Bounding H² instead of H: six Pauli strings on two qubits

Each site has a spin ½ with Pauli matrices X, Y, Z, and a string is a product of these. Enclose the lowest eigenvalue E₀ of
  (a) H = Z₁X₂ + 3X₁Z₂ − Z₁Z₂ + 3Y₁Z₂ + 3X₁Y₂ − Z₁Y₂
  (b) H = 4Z₁X₂ + 4X₁Z₂ + 2Z₁Z₂ − Y₁Z₂ − 4X₁Y₂ − 3Z₁Y₂
  (c) H = −2Z₁X₂ + 4X₁Z₂ − 2Z₁Z₂ + 3Y₁Z₂ − 4X₁Y₂ − 2Z₁Y₂

Bounds are rounded outwards (lower ones down, upper ones up). Percentages come from the rounded numbers as printed.

(a) A sum Σ aP of mutually anticommuting strings squares to Σ a², so it is at least −√(Σ a²). Splitting the terms into such groups,
  3X₁Z₂ − Z₁Z₂ + 3Y₁Z₂ ≥ −√(9 + 1 + 9) = −√19
  3X₁Y₂ − Z₁Y₂ ≥ −√(9 + 1) = −√10
  Z₁X₂ ≥ −1
and E₀ ≥ −1 − √10 − √19 ≥ −8.5212.

In H², only commuting pairs leave cross terms:
  2(Z₁X₂)(3X₁Z₂) = 6Y₁Y₂
  2(Z₁X₂)(3Y₁Z₂) = −6X₁Y₂
  2(Z₁X₂)(3X₁Y₂) = −6Y₁Z₂
  2(3X₁Z₂)(−Z₁Y₂) = 6Y₁X₂
  2(−Z₁Z₂)(3X₁Y₂) = −6Y₁X₂
  2(3Y₁Z₂)(3X₁Y₂) = −18Z₁X₂
  2(3Y₁Z₂)(−Z₁Y₂) = −6X₁X₂
So H² = 30 + 6Y₁Y₂ − 6X₁Y₂ − 6Y₁Z₂ − 18Z₁X₂ − 6X₁X₂.

Grouping again,
  −6X₁X₂ − 18Z₁X₂ ≤ √(36 + 324) = 6√10
  −6X₁Y₂ + 6Y₁Y₂ ≤ √(36 + 36) = 6√2
  −6Y₁Z₂ ≤ 6
Thus H² ≤ 36 + 6√2 + 6√10 and E₀ ≥ −7.9662.

For an upper bound, take the state (unnormalized, with Z = 1 on ↑):
  5|↑↑⟩ + (−4 + i)|↑↓⟩ + (−2 − 4i)|↓↑⟩ + (−3 − 4i)|↓↓⟩ on sites 1 and 2, with ⟨X₁Y₂⟩ = −76/87, ⟨X₁Z₂⟩ = −12/29, ⟨Y₁Z₂⟩ = −26/29, ⟨Z₁X₂⟩ = −28/29, ⟨Z₁Y₂⟩ = 6/29, ⟨Z₁Z₂⟩ = 13/87
This gives ⟨H⟩ = −28/29 + 3·(−12/29) − 13/87 + 3·(−26/29) + 3·(−76/87) − 6/29 = −685/87 ≤ −7.8735.

Hence −7.9662 ≤ E₀ ≤ −7.8735, a gap of 1.2% of the trial energy's depth below the spectrum's mean (at 0). Numerically (uncertified) E₀ ≈ −7.8856, so the lower bound has 87% of the slack.

(b) Grouping the terms,
  4Z₁X₂ + 2Z₁Z₂ − 3Z₁Y₂ ≥ −√(16 + 4 + 9) = −√29
  4X₁Z₂ − 4X₁Y₂ ≥ −√(16 + 16) = −4√2
  −Y₁Z₂ ≥ −1
and E₀ ≥ −1 − 4√2 − √29 ≥ −12.0421.

The cross terms are
  2(4Z₁X₂)(4X₁Z₂) = 32Y₁Y₂
  2(4Z₁X₂)(−Y₁Z₂) = 8X₁Y₂
  2(4Z₁X₂)(−4X₁Y₂) = 32Y₁Z₂
  2(4X₁Z₂)(−3Z₁Y₂) = 24Y₁X₂
  2(2Z₁Z₂)(−4X₁Y₂) = −16Y₁X₂
  2(−Y₁Z₂)(−4X₁Y₂) = −8Z₁X₂
  2(−Y₁Z₂)(−3Z₁Y₂) = 6X₁X₂
So H² = 62 + 32Y₁Y₂ + 8X₁Y₂ + 32Y₁Z₂ + 8Y₁X₂ − 8Z₁X₂ + 6X₁X₂.

Grouping again,
  6X₁X₂ − 8Z₁X₂ ≤ √(36 + 64) = 10
  8Y₁X₂ + 32Y₁Z₂ + 32Y₁Y₂ ≤ √(64 + 1024 + 1024) = 8√33
  8X₁Y₂ ≤ 8
Thus H² ≤ 80 + 8√33 and E₀ ≥ −11.2231.

For an upper bound, take the state:
  (5 + 2i)|↑↑⟩ − 6|↑↓⟩ + (−5 + 3i)|↓↑⟩ + (−3 + 4i)|↓↓⟩ on sites 1 and 2, with ⟨X₁Y₂⟩ = 22/31, ⟨X₁Z₂⟩ = −37/62, ⟨Y₁Z₂⟩ = 49/62, ⟨Z₁X₂⟩ = −57/62, ⟨Z₁Y₂⟩ = 23/62, ⟨Z₁Z₂⟩ = −4/31
This gives ⟨H⟩ = 4·(−57/62) + 4·(−37/62) + 2·(−4/31) − 49/62 − 4·(22/31) − 3·(23/62) = −343/31 ≤ −11.0645.

Hence −11.2231 ≤ E₀ ≤ −11.0645, a gap of 1.4% of the trial energy's depth below the spectrum's mean (at 0). Numerically E₀ ≈ −11.0807, so the lower bound has 90% of the slack.

(c) Grouping the terms,
  4X₁Z₂ − 2Z₁Z₂ + 3Y₁Z₂ ≥ −√(16 + 4 + 9) = −√29
  −4X₁Y₂ − 2Z₁Y₂ ≥ −√(16 + 4) = −2√5
  −2Z₁X₂ ≥ −2
and E₀ ≥ −2 − 2√5 − √29 ≥ −11.8574.

The cross terms are
  2(−2Z₁X₂)(4X₁Z₂) = −16Y₁Y₂
  2(−2Z₁X₂)(3Y₁Z₂) = 12X₁Y₂
  2(−2Z₁X₂)(−4X₁Y₂) = −16Y₁Z₂
  2(4X₁Z₂)(−2Z₁Y₂) = 16Y₁X₂
  2(−2Z₁Z₂)(−4X₁Y₂) = 16Y₁X₂
  2(3Y₁Z₂)(−4X₁Y₂) = 24Z₁X₂
  2(3Y₁Z₂)(−2Z₁Y₂) = −12X₁X₂
So H² = 53 − 16Y₁Y₂ + 12X₁Y₂ − 16Y₁Z₂ + 32Y₁X₂ + 24Z₁X₂ − 12X₁X₂.

Grouping again,
  −12X₁X₂ + 24Z₁X₂ + 32Y₁X₂ ≤ √(144 + 576 + 1024) = 4√109
  −16Y₁Z₂ − 16Y₁Y₂ ≤ √(256 + 256) = 16√2
  12X₁Y₂ ≤ 12
Thus H² ≤ 65 + 16√2 + 4√109 and E₀ ≥ −11.375.

For an upper bound, take the state:
  7|↑↑⟩ + (4 + 2i)|↑↓⟩ + (−3 − 4i)|↓↑⟩ + (1 + 7i)|↓↓⟩ on sites 1 and 2, with ⟨X₁Y₂⟩ = ⟨Z₁X₂⟩ = 59/72, ⟨X₁Z₂⟩ = −13/24, ⟨Y₁Z₂⟩ = −3/4, ⟨Z₁Y₂⟩ = 31/72, ⟨Z₁Z₂⟩ = 3/8
This gives ⟨H⟩ = −2·(59/72) + 4·(−13/24) − 2·(3/8) + 3·(−3/4) − 4·(59/72) − 2·(31/72) = −197/18 ≤ −10.9444.

Hence −11.375 ≤ E₀ ≤ −10.9444, a gap of 3.9% of the trial energy's depth below the spectrum's mean (at 0). Numerically E₀ ≈ −10.9596, so the lower bound has 96% of the slack.